Grand potential of free fermions on a two-dimensional net with coordination 3, 4 and 5 at T = 1/2

The infinite net has sites A, B and C in each cell (r₁,r₂). The bonds are A–B(−1,0), A–C, A–C(0,−1), B–B(0,1), B–C, B–C(0,−1) and their translates, where a bare letter means cell 0. Spinless fermions hop with the one-particle matrix h, whose elements are −1 on every bond, at zero chemical potential. With Boltzmann's constant 1, bound W = −T ln 2 − Ω, where Ω is the grand potential per site.

Bounds are rounded outwards (lower ones down, upper ones up), and the gaps between them come from the printed numbers. The factor by which the site weights grow is rounded up to a multiple of 1/2.

Over h's eigenvalues ε, Ω = ⟨ε⟩/2 − T⟨ln 2cosh(ε/2T)⟩. So W is the mean of g(x) = (1/2) ln cosh(√x) over the spectrum of x = h². As a sum of T ln(1 + x/ν²) over Matsubara frequencies ν, g has derivatives of alternating sign. The absolute entries of h map the site weights (3, 5, 4) to (13, 21, 16), at most 9/2 times as much, so x ≤ 81/4.

Summing the squares in a row of hᵏ gives the diagonal of h²ᵏ.
At A, h²: 3×1² = 3; h⁴: 3² + 2² + 8×1² = 21; h⁶: 3×7² + 9×2² + 14×1² = 197; h⁸: 21² + 20² + 2×13² + 2×12² + 4×11² + 6² + 2×5² + 6×4² + 6×3² + 7×2² + 16×1² = 2231.
At B, h²: 5×1² = 5; h⁴: 5² + 2² + 14×1² = 43; h⁶: 4×9² + 7² + 4² + 2×3² + 9×2² + 16×1² = 459; h⁸: 43² + 3×20² + 2×17² + 2×15² + 2×14² + 2×13² + 2×12² + 2×11² + 6² + 12×4² + 6×3² + 5×2² + 14×1² = 5653.
At C, h²: 4×1² = 4; h⁴: 4² + 2×2² + 8×1² = 32; h⁶: 2×9² + 2×7² + 2×3² + 7×2² + 16×1² = 322; h⁸: 32² + 2×21² + 2×17² + 2×14² + 4×12² + 2×6² + 2×5² + 8×4² + 4×3² + 6×2² + 18×1² = 3780.

For k = 0, 1, …, the moments mₖ = ⟨xᵏ⟩ begin 1, 4, 32, 326, 3888, 51344, 722642, 10589968. The means of (81/4 − x)xᵏ begin 65/4, 49, 322, 5427/2, 27388, 317074.

A Gauss, Radau or Lobatto rule replaces the spectrum by a few weighted nodes with the same moments up to order K, fixing none, one or both ends of x's range as nodes. The others are the roots of a polynomial that is orthogonal under the weight which vanishes at those ends. The rule integrates a Hermite interpolant of g, whose remainder has one sign, so rules with a node at 0 give lower bounds and the others upper bounds.
K = 1: Lobatto gives (65/81) g(0) + (16/81) g(81/4), so W ≥ 0.375.
   Gauss gives g(4), so W ≤ 0.663.
K = 2: Radau gives (1/2) g(0) + (1/2) g(8), so W ≥ 0.534.
   Radau gives 0.94287 g(196/65) + (256/4481) g(81/4) ≈ 0.50627 + 0.10875, so W ≤ 0.616.
K = 3: Lobatto gives (809/1863) g(0) + 0.5451 g(46/7) + 0.02063 g(81/4) ≈ 0 + 0.511 + 0.039, so W ≥ 0.550.
   Gauss, from the roots of 8x² − 99x + 140, gives 0.7399 g((99 − √5321)/16) + 0.2601 g((99 + √5321)/16) ≈ 0.2434 + 0.3364, so W ≤ 0.580.
K = 4: Radau, from the roots of 14x² − 256x + 907, gives (331/907) g(0) + 0.5258 g(4.806) + 0.1093 g(13.48) ≈ 0 + 0.397 + 0.163, so W ≥ 0.560.
   Radau, from the roots of 22652x² − 226531x + 234220, gives 0.6466 g(1.171) + 0.3427 g(8.829) + 0.01073 g(81/4) ≈ 0.1609 + 0.3908 + 0.0204, so W ≤ 0.573.
K = 5: Lobatto, from the roots of 23422x² − 374612x + 1164683, gives 0.34395 g(0) + 0.498608 g(4.22525) + 0.15268 g(11.769) + 0.0047582 g(81/4) ≈ 0 + 0.34370 + 0.20906 + 0.00906, so W ≥ 0.5618.
   Gauss, from the roots of 331x³ − 7148x² + 35000x − 19170, gives 0.5099 g(0.6252) + 0.42015 g(6.3250) + 0.06990 g(14.64) ≈ 0.0726 + 0.3841 + 0.1095, so W ≤ 0.5662.

Gaps are relative to the last row's midpoint, W ≈ 0.564, and some odd K are skipped.
K | W ≥ | W ≤ | gap/W
6 | 0.5634 | 0.5654 | 0.35%
7 | 0.56384 | 0.56464 | 0.14%
8 | 0.56417 | 0.56451 | 0.060%
10 | 0.564284 | 0.564349 | 0.012%
12 | 0.564305 | 0.564318 | 0.0023%
14 | 0.5643098 | 0.5643124 | 0.00046%
16 | 0.56431063 | 0.56431114 | 9.0×10⁻⁵%
These rules and 20 exact moments took 0.2 s. The high-temperature series begins 1 − 4/3 + 163/45 − 459/35 ≈ −9.825, with growing terms. Over a range of T, K = 8 gives:
T | W ≥ | W ≤
2 | 0.232069 | 0.232070
1 | 0.395386 | 0.395389
1/2 | 0.56417 | 0.56451
1/4 | 0.6819 | 0.6874
1/8 | 0.746 | 0.765

The derivatives of ½√x tanh(√x/2T) and of √x alternate too. At K = 16, the first gives the energy −0.7789870 ≤ ⟨H − μN⟩ ≤ −0.7789807 per site, hence for the entropy s = (⟨H − μN⟩ − Ω)/T, 0.263794 ≤ s ≤ 0.263809. The second gives −0.841 ≤ Ω ≤ −0.826 at T = 0.